Is there a complete gap above band 6 of a body-centred cubic lattice with space group I2₁3?

An atom in the infinite continuum has H = −∇² + V with

V = [sin(x + y) + sin(x − y) + cyclic] − 2 (cos 2x sin y cos z + cyclic).

Lengths are in units of a/2π and energies of (2πħ/a)²/2m, for a cube of side a. Reciprocal vectors G = (h, j, l) have integer entries with h + j + l even, and |G|² = h² + j² + l². Bound Δ = min E₇(k) − max E₆(k), over the whole Brillouin zone of the primitive cell. “+ cyclic” adds the two images, under x → y → z → x, of all the terms before it in its sum.

Bounds are rounded outwards (lower ones down, upper ones up), and squared distances are rounded up. Percentages and bounds on Δ come from the printed numbers, unless marked “before rounding” or “by slope”.

Term by term V ≥ −(1×6 + 2×3) = −12, and subdividing the cell proves V ≥ v = −4.01. Treated as separate oscillators (uncertified), the wells give no gap above band 6, to the digits shown.

well at (in units of π) | per primitive cell | V | curvatures κ | quanta √(2κ) | lowest level
(0, 1/2, 3/2) | 6 | −4.00 | 1.53, 4.00, 10.5 | 1.75, 2.83, 4.58 | 0.58
(2/3, 2/3, 2/3) | 4 | −3.90 | 1.30, 1.30, 10.4 | 1.61, 1.61, 4.56 | −0.01

Symmetry and time reversal leave 1/24 of the zone, a polyhedron with corners Γ = (0, 0, 0), N = (1/2, 1/2, 0), N′ = (1/2, 0, 1/2), P = (1/2, 1/2, 1/2) and H = (1, 0, 0), where |k|² ≤ 1. Plane waves up to a cutoff give upper bounds. On the rest H(k) ≥ d(G) = (|G| − |k|max)² − 4.01. If every d exceeds 1.8, subtracting Σ V|G⟩⟨G|V/(d − 1.8) over them (Schur) gives a lower matrix, whose levels below 1.8 are lower bounds at every k. Where a coarse search puts the edges, the two matrices give:

G² up to | waves | least d | E₆ at P | E₇ at (1/4, 1/4, 1/4)
4 | 19 | (√6 − 1.00)² − 4.01 ≈ −1.9 | ≤ 1.785, no lower bound | ≤ 1.811, no lower bound
10 | 79 | (√12 − 1.00)² − 4.01 ≈ 2.1 | [−0.182, 1.182] | [−0.224, 1.446]
16 | 141 | (√18 − 1.00)² − 4.01 ≈ 6.5 | [1.073, 1.120] | [1.393, 1.413]
26 | 321 | (√30 − 1.00)² − 4.01 ≈ 16.0 | [1.09884, 1.09960] | [1.40547, 1.40576]
34 | 429 | (√36 − 1.00)² − 4.01 ≈ 21.0 | [1.09907, 1.09924] | [1.405583, 1.405626]

With 429 waves, the symmetry points and corners show that Δ ≤ 1.464 − 1.099 = 0.365:

k | levels for V = 0 | lower bands, roughly | E₆ | E₇
Γ | 0, 2 (×12) | −1.30, −0.07, −0.07, −0.07, 0.86 | [0.863, 0.864] | [1.569, 1.570]
N | 1/2 (×2), 3/2 (×4), 5/2 (×4) | −1.09, −0.76, −0.15, 0.37, 0.77 | [0.900, 0.901] | [1.674, 1.675]
P | 3/4 (×4), 11/4 (×12) | −0.95, −0.95, 0.05, 0.05, 1.10 | [1.099, 1.100] | [1.467, 1.469]
H | 1 (×6), 3 (×8) | −0.76, −0.76, −0.76, 0.74, 0.74 | [0.736, 0.737] | [1.463, 1.464]

In between, use that H(k) − |k|² is affine in k. Cut the domain into eight cells and freeze the six lowest states of each centre. Their top Ritz value is at least E₆ and convex in k, so the corners prove E₆ ≤ 1.376:

corners (worst 6 cells) | top Ritz value there
(1/2, 0, 0), N, P, (3/4, 1/4, 1/4) | 1.204, 1.046, 1.376, 1.174
(1/2, 0, 0), N′, P, (3/4, 1/4, 1/4) | 1.233, 1.055, 1.374, 1.172
(1/4, 1/4, 1/4), N, P, (1/2, 0, 0) | 1.061, 1.064, 1.374, 1.217
(1/4, 1/4, 1/4), N′, P, (1/2, 0, 0) | 1.053, 1.080, 1.373, 1.254
Γ, N′, (1/4, 1/4, 1/4), (1/2, 0, 0) | 1.163, 1.293, 1.022, 1.186
(1/2, 0, 0), N′, (3/4, 1/4, 1/4), H | 1.146, 1.276, 1.091, 1.137

For E₇, cut the domain afresh, and in each cell add to the lower matrix a large multiple of the projector on the centre's six lowest states. That has rank six, so the least eigenvalue μ is still at most E₇. For any point c, μ − |k − c|² is concave in k, so its least value at the corners bounds the whole cell. With rounded entries this gives E₇ ≥ 1.155:

corners (worst 6 cells) | μ there | c | squared distance to c | least difference
(1/2, 0, 0), N, (3/4, 1/4, 1/4), H | 1.358, 1.327, 1.459, 1.244 | (0.79, 0.21, 0) | 0.129, 0.169, 0.066, 0.089 | 1.155
(1/2, 0, 0), N′, P, (3/4, 1/4, 1/4) | 1.294, 1.563, 1.305, 1.462 | (0.5, 0.24, 0.24) | 0.116, 0.126, 0.136, 0.063 | 1.169
(1/4, 1/4, 1/4), N′, P, (1/2, 0, 0) | 1.303, 1.636, 1.290, 1.308 | (0.5, 0.26, 0.26) | 0.063, 0.126, 0.116, 0.136 | 1.172
(1/2, 0, 0), N′, (3/4, 1/4, 1/4), H | 1.345, 1.381, 1.463, 1.241 | (0.82, 0, 0.18) | 0.135, 0.205, 0.073, 0.065 | 1.176
(1/4, 1/4, 1/4), N, P, (1/2, 0, 0) | 1.300, 1.581, 1.287, 1.330 | (0.5, 0.27, 0.27) | 0.064, 0.126, 0.106, 0.146 | 1.181
(1/2, 0, 0), N, P, (3/4, 1/4, 1/4) | 1.323, 1.525, 1.302, 1.471 | (0.5, 0.26, 0.26) | 0.136, 0.126, 0.116, 0.063 | 1.186

Conversely, E₆ ≥ 1.11343 at about (0.570, 0.430, 0.430) and E₇ ≤ 1.39322 at about (0.316, 0.316, 0.316), both found by the bisection below, so Δ ≤ 0.27979. The slack is the distance to that, as a share of its size. Now bisect the worst cell repeatedly, each half keeping its parent's bound if that is better. Here the corner values and distances aren't rounded. For comparison, the last column uses only that √(E + 4.01) has slope at most 1 in k, with at least as many cells.

cells | max E₆ ≤ | min E₇ ≥ | Δ ≥ | slack | time | Δ ≥, by slope
2 + 2 | 1.684 | 0.770 | −0.914 | 427% | 1.9 s | −4.707
8 + 8 | 1.376 | 1.157 | −0.219 | 178% | 8.3 s | −2.932
40 + 40 | 1.174 | 1.320 | 0.146 | 48% | 32 s | −1.629
200 + 200 | 1.119 | 1.387 | 0.268 | 4.2% | 140 s | −0.754
800 + 800 | 1.11356 | 1.39316 | 0.27960 | 0.068% | 550 s | −0.300

So 0.27960 ≤ Δ ≤ 0.27979, and the gap is complete. Before rounding, the cutoff's uncertainty in the two levels behind the upper bound makes up nearly all of this interval. Discarding the cells whose bounds rule them out puts the minimum within 0.16 of (0.316, 0.316, 0.316), up to symmetry. The symmetry points and corners alone overestimate Δ by at least 1.463 − 1.1 − 0.2798 = 0.0832.

The same proof at other depths gives:

V scaled by | max E₆ | min E₇ | Δ
0.25 | [2.431, 2.433] | [1.791, 1.792] | [−0.642, −0.639]
0.5 | [2.072, 2.078] | [1.708, 1.713] | [−0.370, −0.359]
0.75 | [1.621, 1.627] | [1.578, 1.583] | [−0.049, −0.038]
1 | [1.11343, 1.11356] | [1.39316, 1.39322] | [0.27960, 0.27979]

The gap opens between 0.75 and 1 times this depth.